Exact dimer ground states of a spin-(½, ½, 3/2, 3/2) chain with two dimers per cell

Each cell n ∈ ℤ has spins aₙ, bₙ, cₙ and dₙ of lengths ½, ½, 3/2 and 3/2 (ħ = 1), in that order. With Tₙ = aₙ + bₙ and Uₙ = cₙ + dₙ,

H = D + λV, D = Σₙ [0.5 Tₙ² + 0.5 Uₙ²], V = Σₙ [aₙ₊₁·Tₙ + aₙ·Uₙ + 2 bₙ·Uₙ + aₙ₊₁·Uₙ].

Singlets on these dimers have energy 0. Bracket the range −λ₋ ≤ λ ≤ λ₊ in which no state is lower.

Bounds are rounded outwards (lower ones down, upper ones up), but values after ≈ are rounded to the nearest. Percentages come from the printed bounds.

If C is a spin, or a sum of spins, outside a dimer of total spin T, and has length at most ℓ, then −r T²/2 ≤ C·T ≤ ℓ T²/2, with r = 1 for ℓ = ½ and ℓ + 1 otherwise, the triplet being the worst case. H ≥ 0 as long as each dimer's term in D pays for its terms in λV.

For λ > 0, the terms of V, grouped by dimer, obey aₙ₊₁·Tₙ ≥ −Tₙ²/2 and (aₙ + bₙ + aₙ₊₁)·Uₙ + bₙ·Uₙ ≥ −(5/2 + 1) Uₙ²/2, so λ₊ ≥ 2/7. H is also the sum of the translates of

0.5 T₁² + 0.5 U₁² + λ[a₂·T₁ + a₁·U₁ + 2 b₁·U₁ + a₂·U₁],

which on a₁…a₂ first turns negative at |λ| = 0.6096 for total spin ½, 0.9333 for 3/2, 1.4000 for 5/2 and 5.8807 for 7/2 (and no sooner for any other), so λ₊ ≥ 0.609.

Any state with ⟨λV⟩ < 0 wins once |λ| > ⟨D⟩/|⟨V⟩|. Trial states that gained little or nothing are left out. As a product state that repeats every two cells, couple d₁ with a₁ + a₂ (spin 1) to total spin ½, pointing up, so that, for example, ⟨a₁·d₁⟩ = −5/4, ⟨dᶻ₁⟩ = 5/6 and ⟨aᶻ₁⟩ = −1/6; couple c₁ with b₁ to total spin 1, pointing down, so that ⟨b₁·c₁⟩ = −5/4, ⟨cᶻ₁⟩ = −5/4 and ⟨bᶻ₁⟩ = 1/4; couple b₂ + c₂ (spin 2) with d₂ to total spin ½, pointing up, so that ⟨b₂·d₂⟩ = −9/8, ⟨c₂·d₂⟩ = −27/8, ⟨bᶻ₂⟩ = 1/4, ⟨cᶻ₂⟩ = 3/4 and ⟨dᶻ₂⟩ = −1/2. Per cell this has ⟨D⟩ = 9/4 and ⟨V⟩ = −173/72, so λ₊ ≤ 162/173 ≈ 0.9364. The best state of a finite run, with singlets elsewhere, gives λ₊ ≤ 2/3 on a₁…d₁ (total spin 0). Matrix-product states of bond dimension χ give λ₊ ≤ 1.6579/2.6349 ≤ 0.6293 (χ = 8) and 1.6334/2.5993 ≤ 0.6284 (χ = 16). Sharing each term among its copies in a cluster, equally or optimally, gives these lower bounds on λ₊:

best cluster tried of each length | equal shares | optimized | short of 0.6284 by | time
a₁…a₂ | 0.609 | 0.609 | 3.1% | 0.02 s
a₁…b₂ | 0.4999 | 0.617 | 1.8% | 0.02 s
a₁…c₂ | 0.4999 | 0.617 | 1.8% | 0.06 s
a₁…d₂ | 0.581 | 0.618 | 1.7% | 0.6 s
a₁…a₃ | 0.609 | 0.6270 | 0.22% | 4 s

So 0.627 ≤ λ₊ ≤ 0.6284. The lower bound comes from the row a₁…a₃, and the upper from the state with χ = 16, by separate certificates that are not printed.

For λ < 0, the terms of −V, grouped by dimer, obey −aₙ₊₁·Tₙ ≥ −(1/2) Tₙ²/2 and −(aₙ + bₙ + aₙ₊₁)·Uₙ − bₙ·Uₙ ≥ −(3/2 + 1/2) Uₙ²/2, so λ₋ ≥ 1/2. H is also the sum of the translates of

0.5 T₁² + 0.5 U₁² + λ[a₂·T₁ + a₁·U₁ + 2 b₁·U₁ + a₂·U₁],

which on a₁…a₂ first turns negative at |λ| = 1.4142 for total spin 3/2, 0.8000 for 5/2, 0.8889 for 7/2 and 1.0769 for 9/2 (and no sooner for any other), so λ₋ ≥ 0.8.

As a product state that repeats every cell, point a₁, b₁, c₁, d₁ up. Per cell this has ⟨D⟩ = 7 and ⟨V⟩ = 13/2, so λ₋ ≤ 14/13 ≈ 1.0769. Finite runs give λ₋ ≤ 12/13 on a₁…b₂ (total spin 2). Matrix-product states give λ₋ ≤ 4.0001/4.4999 ≤ 0.889 (χ = 2) and 2.0001/2.4999 ≤ 0.8001 (χ = 8). Optimally weighted clusters of up to 5 spins add nothing visible to 0.8. So 0.8 ≤ λ₋ ≤ 0.8001. The upper bound comes from the state with χ = 8, by a separate certificate that is not printed.